Pairing of 11 active electrons in levels of a ring: quasi-spin bounds

Above two frozen levels, the model keeps four levels (m=±2, m=±3, m=±4, m=±5) at ε = 0, 5, 12, 21 (in model units), with room for 2, 2, 2, 2 time-reversed pairs. Of the 11 electrons, one in m=±3 stays unpaired (seniority 1), and its fixed energy 5 is left out. With p_j pairs in level j, and S₊ = Σ S_j₊ creating a pair in any state,
H = 10 p₂ + 24 p₃ + 42 p₄ − G S₊S₋, G = 3.
Bound the lowest energy E in this sector.

Bounds are rounded outwards (lower ones down, upper ones up), and the terms that go into them to the safe side. Gaps come from the printed numbers, unless stated otherwise.

Blocking leaves Ω = 2, 1, 2, 2 places for 5 pairs. The levels are quasi-spins 1, 1/2, 1, 1, with S_j₊S_j₋ = p_j(Ω_j − p_j + 1). The Fermi sea p = (2, 1, 2, 0) gives E ≤ 58 − 3·(2·1 + 1·1 + 2·1) = 43. The total quasi-spin is ≤ 7/2, so its Casimir gives S₊S₋ ≤ 5·3 = 15 and E ≥ 58 − 3·15 = 13. The state φ that attains 15 fills each level to 5/7, and has energy (5/7)·142 − 45 ≤ 56.43.

Hole pairs as bosons. The full levels have Σ 2ε_jΩ_j = 142, and S₊S₋ = S₋S₊ + 3. Since Ω_j − p_j ≥ S_j₋S_j₊/Ω_j, Cauchy–Schwarz shows that each of the 2 missing pairs takes away at most z, for any z > 42 with G Σ Ω_j/(z − 2ε_j) ≤ 1. At z = 52.016 that sum is 3·(2/52.016 + 1/42.016 + 2/28.016 + 2/10.016) < 1, so E ≥ 142 − 9 − 2·52.016 ≥ 28.96.

Two-level pieces. Write H as a sum of three pieces, each with one step of the spectrum and a share of G, so that E is at least the sum of their minima. With q pairs above level k, a piece is tridiagonal in q, for two quasi-spins that Perron–Frobenius makes maximal.
k | piece | quasi-spins | q | lowest ≥
1 | 10 q − 0.03 S₊S₋ | 1, 5/2 | 3 to 5 | 29.668
2 | 14 q − 0.72 S₊S₋ | 3/2, 2 | 2 to 4 | 20.838
3 | 18 q − 2.25 S₊S₋ | 5/2, 1 | 0 to 2 | −16.696
Piece 1 has diagonal (29.67, 39.7, 49.85) and off-diagonal −0.03·(4, √10). Shifted by −29.668, its pivots are 0.00200, 2.83, 20 > 0.
Piece 2 has diagonal (21.52, 34.8, 50.96) and off-diagonal −0.72·(√18, 4). Shifted by −20.838, its pivots are 0.682, 0.280, 0.49 > 0.
Piece 3 has diagonal (−11.25, −4.5, 11.25) and off-diagonal −2.25·(√10, 4). Shifted by 16.696, its pivots are 5.45, 2.90, 0.017 > 0.
Summing all three, E ≥ 33.81.

Barta. No off-diagonal element of H is positive, so E is at least the least local energy Hψ/ψ of any ψ > 0. With the amplitude Π x_j^p_j on each placement of the 5 pairs, Hψ/ψ = Σ 2ε_j p_j − G[5 + (Σ p_j/x_j)(Σ (Ω_j − p_j) x_j)]. For x = 1, 0.8103, 0.5386, 0.1925, the five lowest of the 9 fillings p and the highest are
(2, 1, 0, 2): 94 − 3·(5 + 13.624·1.0772) ≥ 34.97
(2, 1, 2, 0): 58 − 3·(5 + 6.948·0.385) ≥ 34.97
(1, 0, 2, 2): 132 − 3·(5 + 15.103·1.8103) ≥ 34.97
(0, 1, 2, 2): 142 − 3·(5 + 15.338·2) ≥ 34.97
(2, 0, 1, 2): 108 − 3·(5 + 14.247·1.3489) ≥ 35.34
(1, 1, 2, 1): 100 − 3·(5 + 11.143·1.1925) ≥ 45.13
So E ≥ 34.97.

Cauchy–Schwarz. Here the hole ordering S₊S₋ = S₋S₊ + 3 does better. With weights w = 0.143, 0.094, 0.333, 0.43 of sum 1, S₋S₊ ≤ Σ S_j₋S_j₊/w_j, so H ≥ Σ f_j(p_j) − 9 with convex f_j:
f₁ = −(3/0.143)(p + 1)(2 − p), increments 0, 41.96
f₂ = 10 p − (3/0.094)(p + 1)(1 − p), increments 41.91
f₃ = 24 p − (3/0.333)(p + 1)(2 − p), increments 24.00, 42.02
f₄ = 42 p − (3/0.43)(p + 1)(2 − p), increments 42.00, 55.95
The 5 smallest increments end at 42.00 (next: 42.02) and give p = (2, 1, 1, 1), so E ≥ 0 + 10 + 5.981 + 28.046 − 9 ≥ 35.02.

The projected BCS state (S₁₊ + 0.78 S₂₊ + 0.48 S₃₊ + 0.14 S₄₊)⁵|blocked⟩/5! has a squared norm of about 0.0486, the t⁵ coefficient of (1 + t)² (1 + 0.6084 t) (1 + 0.2304 t)² (1 + 0.0196 t)². It has ⟨p⟩ ≈ 1.94, 0.953, 1.76, 0.349 and, from unrounded values, Σ 2ε_j⟨p_j⟩ ≤ 66.3371 and ⟨S₊S₋⟩ ≥ 9.80016, so E ≤ 66.3371 − 3·9.80016 ≤ 36.937. Barta's least and greatest local energies Hψ/ψ for a converged ψ > 0 (9 components, 10 ms) give 36.869 ≤ E ≤ 36.870, with ⟨p⟩ ≈ 1.94, 0.951, 1.75, 0.357. That upper bound is a gain of 6.13 on the sea, of which this projected state misses 1.1%.

The column G = 3 gives the gap from each lower bound above to 36.870, as a share of that gain. The other two use their own gains, and retuned, unrounded bounds.
method | G = 0.75 | G = 3 | G = 12 | time
Casimir | 2921% | 389% | 46% | <1 ms
bosons | 10% | 129% | 29% | 80 ms
two-level pieces | 58% | 50% | 2.6% | 40 ms
Barta | 85% | 31% | 1.3% | 20 ms
Cauchy–Schwarz | 0.39% | 30% | 31% | 40 ms